Ising model on the close-packed bilayer: how to share the energy among clusters

The infinite close-packed bilayer consists of the integer points (x, y, z) with z = 0 or 1 and x − y ≡ z mod 3, with metric R² = x² + xy + y² + 2z². Each site has a spin σ = ±1, and H = Σ J σᵢσⱼ, counting each pair once, with couplings labelled by symmetry class.

class | R² | example | pairs per site
1 | 3 | (0,0,0) to (1,1,0), Δz = 0 | 3
1′ | 3 | (0,0,0) to (1,0,1), Δz = ±1 | 3/2
2 | 6 | (0,0,0) to (0,2,1) | 3/2
3 | 9 | (0,0,0) to (3,0,0), Δz = 0 | 3

Bound the ground-state energy per site, E₀, for (J₁, J₁′, J₂, J₃) = (3, 2, 1, 1), (−4, −1, 1, 2) and (6, 1, −3, 3).

With spatial averages C = ⟨σᵢσⱼ⟩, the energy per site is E = 3J₁C₁ + (3/2)J₁′C₁′ + (3/2)J₂C₂ + 3J₃C₃. If a cluster's energy ε averages to E over its symmetry images, then E₀ ≥ min ε. Equal shares divide each coefficient by the number of such terms in the cluster. Optimized shares, from a linear program, move weight between terms that are congruent under the lattice's symmetries. Consistent marginals also allow differences of congruent products that are not in H, which average to zero too. Every bound is checked exactly on all states. The clusters need not be nested, and a site's letter also stands for its value.

sites | cluster | terms in C₁, C₁′, C₂, C₃ | states up to symmetry
7 | a (1,−2,0), b (2,−1,0), c (0,0,0), d (3,0,0), e (1,1,0), f (−1,2,0), g (1,0,1) | 9, 3, 3, 3 | 40
8 | a (2,−1,0), b (0,0,0), c (3,0,0), d (1,1,0), e (0,−1,1), f (−2,0,1), g (1,0,1), k (−1,1,1) | 10, 5, 4, 2 | 88
10 | a (2,−1,0), b (0,0,0), c (3,0,0), d (1,1,0), e (−1,2,0), f (2,2,0), g (0,3,0), k (1,0,1), l (2,1,1), m (0,2,1) | 15, 9, 6, 6 | 208
12 | a (2,−1,0), b (0,0,0), c (−2,1,0), d (1,1,0), e (−1,2,0), f (0,3,0), g (0,−1,1), k (1,0,1), l (−1,1,1), m (2,1,1), o (0,2,1), p (−2,3,1) | 18, 12, 9, 6 | 430

The 7-site cluster can be checked by hand. The table below lists its states up to symmetry and a flip of all spins, with their sums of the terms in C₁, C₁′, C₂, C₃, and their energies.
For (3, 2, 1, 1), equal shares for (C₁, C₁′, C₂, C₃) are (1, 1, 1/2, 1), which gives ε₁ ≥ −15/2. Adding −(1/4)(ab + ac + bd + cf + de + ef) + (1/2)(bc + be + ce), which averages to 0, gives ε₁′ ≥ −9/2.
For (−4, −1, 1, 2), equal shares are (−4/3, −1/2, 1/2, 2), which gives ε₂ ≥ −25/3. Adding (5/24)(ab + ac + bd + cf + de + ef) − (5/12)(bc + be + ce), which averages to 0, gives ε₂′ ≥ −15/2.
For (6, 1, −3, 3), equal shares are (2, 1/2, −3/2, 3), which gives ε₃ ≥ −21. Adding −(7/12)(ab + ac + bd + cf + de + ef) + (7/6)(bc + be + ce), which averages to 0, gives ε₃′ ≥ −14.

abcdefg | sums of its terms | 2ε₁ | 2ε₁′ | 6ε₂ | 2ε₂′ | 2ε₃ | 3ε₃′
+++++++ | 9, 3, 3, 3 | 33 | 33 | −36 | −12 | 48 | 72
++++++− | 9, −3, −3, 3 | 15 | 15 | −36 | −12 | 60 | 90
+++++−+ | 5, 3, 1, 1 | 19 | 21 | −34 | −13 | 26 | 46
+++++−− | 5, −3, −1, 1 | 5 | 7 | −22 | −9 | 26 | 46
++++−++ | 1, 1, 3, 1 | 9 | 7 | 10 | 5 | 2 | −4
++++−+− | 1, −1, −3, 1 | −1 | −3 | −2 | 1 | 18 | 20
++++−−+ | 1, 1, 1, −1 | 3 | 1 | −20 | −5 | −4 | −13
++++−−− | 1, −1, −1, −1 | −3 | −5 | −20 | −5 | 0 | −7
+++−+−+ | 1, 3, −1, −1 | 5 | 9 | −32 | −14 | 4 | 20
+++−+−− | 1, −3, 1, −1 | −5 | −1 | −8 | −6 | −8 | 2
+++−−−+ | 1, 1, −1, −3 | −3 | −5 | −50 | −15 | −10 | −22
+++−−−− | 1, −1, 1, −3 | −5 | −7 | −38 | −11 | −18 | −34
++−+−++ | −3, −1, 3, −1 | −7 | −7 | 24 | 8 | −28 | −42
++−+−+− | −3, 1, −3, −1 | −9 | −9 | 0 | 0 | −8 | −12
++−−+++ | −3, 1, 1, 3 | 3 | 3 | 60 | 20 | 4 | 6
++−−++− | −3, −1, −1, 3 | −3 | −3 | 60 | 20 | 8 | 12
++−−+−+ | −3, 1, −1, 1 | −3 | −3 | 30 | 10 | −2 | −3
++−−+−− | −3, −1, 1, 1 | −5 | −5 | 42 | 14 | −10 | −15
+−−+−++ | −3, −3, 3, −3 | −15 | −9 | 6 | −3 | −42 | −42
+−−+−+− | −3, 3, −3, −3 | −9 | −3 | −30 | −15 | −18 | −6

For (3, 2, 1, 1), take σ = −1 only where x + y + z ≡ 0 mod 2 (4-site cell). Its moments (C₁, C₁′, C₂, C₃) are (−1/3, 1/3, −1, −1/3), so E₀ ≤ −9/2. The table gives a lowest state of each cluster under equal shares, and its lower bounds. Gaps, in brackets, are relative to the ordering energy (a uniformly random configuration’s energy minus this one’s), 9/2. Consistent marginals gain nothing over optimized shares on these clusters. An entry “same” repeats the bound to its left.

sites | lowest state | equal | optimized
7 | +−−+−++ | −15/2 (67%) | −9/2
8 | ++−−−−++ | −57/10 (27%) | −9/2
10 | ++−−−+++−− | −9/2 | same
12 | +−+−−+−++−+− | −15/2 (67%) | −9/2

So E₀ = −9/2. On 7 sites equal shares pick +−−+−++, which, averaged over the cluster's symmetries, gives ⟨bc⟩ = 1 but ⟨ab⟩ = −1, although these are congruent.

For (−4, −1, 1, 2), take σ = −1 only where x − y − z ≡ 0, 1 mod 4 (8-site cell). Its moments are (1/3, 2/3, 0, −1/3), so E₀ ≤ −7. Gaps, in brackets, are relative to the ordering energy, 7. Consistent marginals gain nothing over optimized shares on these clusters.

sites | lowest state | equal | optimized
7 | +++−−−+ | −25/3 (19%) | −15/2 (7.1%)
8 | ++−+−−+− | −51/5 (46%) | −15/2 (7.1%)
10 | +++++−−+++ | −119/15 (13%) | −7
12 | +++−−−+++−−− | −17/2 (21%) | −36/5 (2.9%)

So E₀ = −7.

For (6, 1, −3, 3), take σ = −1 only where x + y ≡ 0 mod 2 (4-site cell). Its moments are (−1/3, −1/3, 1, −1/3), so E₀ ≤ −14. Gaps, in brackets, are relative to the ordering energy, 14. Consistent marginals gain nothing over optimized shares on these clusters.

sites | lowest state | equal | optimized
7 | +−−+−++ | −21 (50%) | −14
8 | ++−−++−− | −87/5 (24%) | −14
10 | ++−−−++−++ | −14 | same
12 | +−+−−++−−+−+ | −39/2 (39%) | −14

So E₀ = −14.

The linear programs for the two largest clusters took 0.08 s on 10 sites and 0.1 s on 12 sites.